Is there a gap in a chain of 3 species with biased exchange?

Each site of an infinite chain has the states |0⟩, |1⟩, |2⟩, and H = Σhᵢ, where hᵢ acts on 2 consecutive sites as 2P₁ + 2P₂ + P₃, with orthogonal projectors on
P₁: 3|01⟩ − |10⟩
P₂: 2|02⟩ − |20⟩
P₃: 2|12⟩ − |21⟩
Bound Δ, the infimum of the positive spectrum over all finite defects and domain walls between zero-energy states.

All bounds are rounded outwards (lower ones down, upper ones up). The percentage after “at least” comes from the printed bounds, and is rounded down.

The moves conserve the counts N(1) and N(2). Up to period 3, the repeating patterns on which no term acts are 0, 1 and 2.

Upper bounds. H maps a finite defect in such patterns only to other shapes and positions of it, and any positive level among these is at least Δ (z is the Bloch phase per step, tried at ±1). A search of hundreds of defects for low levels gave these examples:
- …000 1 000… only hops, in steps of 1. On it 5H = 10 − 3z − 3z⁻¹. At z = 1 this is 4/5.
- …000 2 000… only hops, in steps of 1. On it 5H = 10 − 4z − 4z⁻¹. At z = 1 this is 2/5.
- …111 2 111… only hops, in steps of 1. On it 5H = 5 − 2z − 2z⁻¹. At z = 1 this is 1/5.

On 3 sites, h₁+h₂ splits the strings on which it acts into connected classes:
001 010 100 (and 1 more with this spectrum): [[9,−3,0], [−3,10,−3], [0,−3,1]]/5, eigenvalues 0, 7/5, 13/5
002 020 200 (and 1 more with this spectrum): [[8,−4,0], [−4,10,−4], [0,−4,2]]/5, eigenvalues 0, 6/5, 14/5
012 021 102 120 201 210: [[13,−2,−3,0,0,0], [−2,9,0,0,−4,0], [−3,0,9,−4,0,0], [0,0,−4,6,0,−2], [0,−4,0,0,11,−3], [0,0,0,−2,−3,2]]/5, characteristic polynomial x(625x⁵ − 6250x⁴ + 23650x³ − 41825x² + 34104x − 10164), eigenvalues 0, 0.731, 1.19, 2.09, 2.78, …
112 121 211 (and 1 more with this spectrum): [[4,−2,0], [−2,5,−2], [0,−2,1]]/5, eigenvalues 0, 3/5, 7/5

Lower bounds. Let εₘ be the least nonzero level of m consecutive terms with open ends. Terms more than 1 apart commute, so their products are ≥ 0, and ‖h‖ ≤ 2. Squaring the block and adding its translates, as Knabe did, then gives Δ ≥ (mεₘ − 2)/(m − 1), which no length below makes positive. Gosset and Mozgunov's weights j(m + 1 − j) on the terms give (28/27)(ε₆ − 3/14) at m = 6. A semidefinite program also finds a γ for which H² − γH splits into positive m-term pieces and positive distant products, so Δ ≥ γ.
m | largest matrix | εₘ ≥ | in the class of | Gosset–Mozgunov | unknowns in the program | γ | seconds
2 | 6 | 3/5 | 112 | none | 3 | 0.199999 | 0.02
3 | 12 | 0.4343 | 1112 | none | – | not run | <0.01
4 | 30 | 0.3527 | 11112 | none | – | not run | 0.01
5 | 90 | 0.3071 | 111112 | 0.0233 | – | not run | 0.04
6 | 210 | 0.2792 | 1111112 | 0.0673 | – | not run | 0.1

A short certificate, checked exactly, is M = {h₁,h₂} + ΣᵢΣ_P aᵢ(P) g(P) Pᵢ ≥ 0, where h = Σg(P) P:
projector | g | a₁, a₂ | g − Σa
P₁, P₂ | 2 | 1/2, 13/10 | 1/5
P₃ | 1 | 2/5, 2/5 | 1/5
The anticommutators have total weight 1 at distance 1, as in H², and farther terms commute and have products ≥ 0. So the translates of M add up to at most H² − (1/5)H, and Δ ≥ 1/5. On each class of connected states on which a term acts, M is
001 010 100 (and 1 more with this spectrum): [[117,−93,18], [−93,94,−21], [18,−21,5]]/50, eigenvalues 0, 13/50, 203/50
002 020 200 (and 1 more with this spectrum): [[52,−58,16], [−58,65,−18], [16,−18,5]]/25, characteristic polynomial x(625x² − 3050x + 21), eigenvalues 0, (61 − 10√37)/25, (61 + 10√37)/25
012 021 102 120 201 210: [[205,−76,−87,24,16,0], [−76,76,12,0,−100,24], [−87,12,141,−92,0,16], [24,0,−92,74,12,−20], [16,−100,0,12,199,−57], [0,24,16,−20,−57,21]]/50, eigenvalues 0, 0.00422, 0.0821, 2.77, 4.79, …
112 121 211 (and 1 more with this spectrum): [[8,−12,4], [−12,18,−6], [4,−6,2]]/25, eigenvalues 0 (×2), 28/25

The certificate meets the last defect's level, so Δ = 1/5 exactly. The level ε₆ exceeds Δ by at least 39%.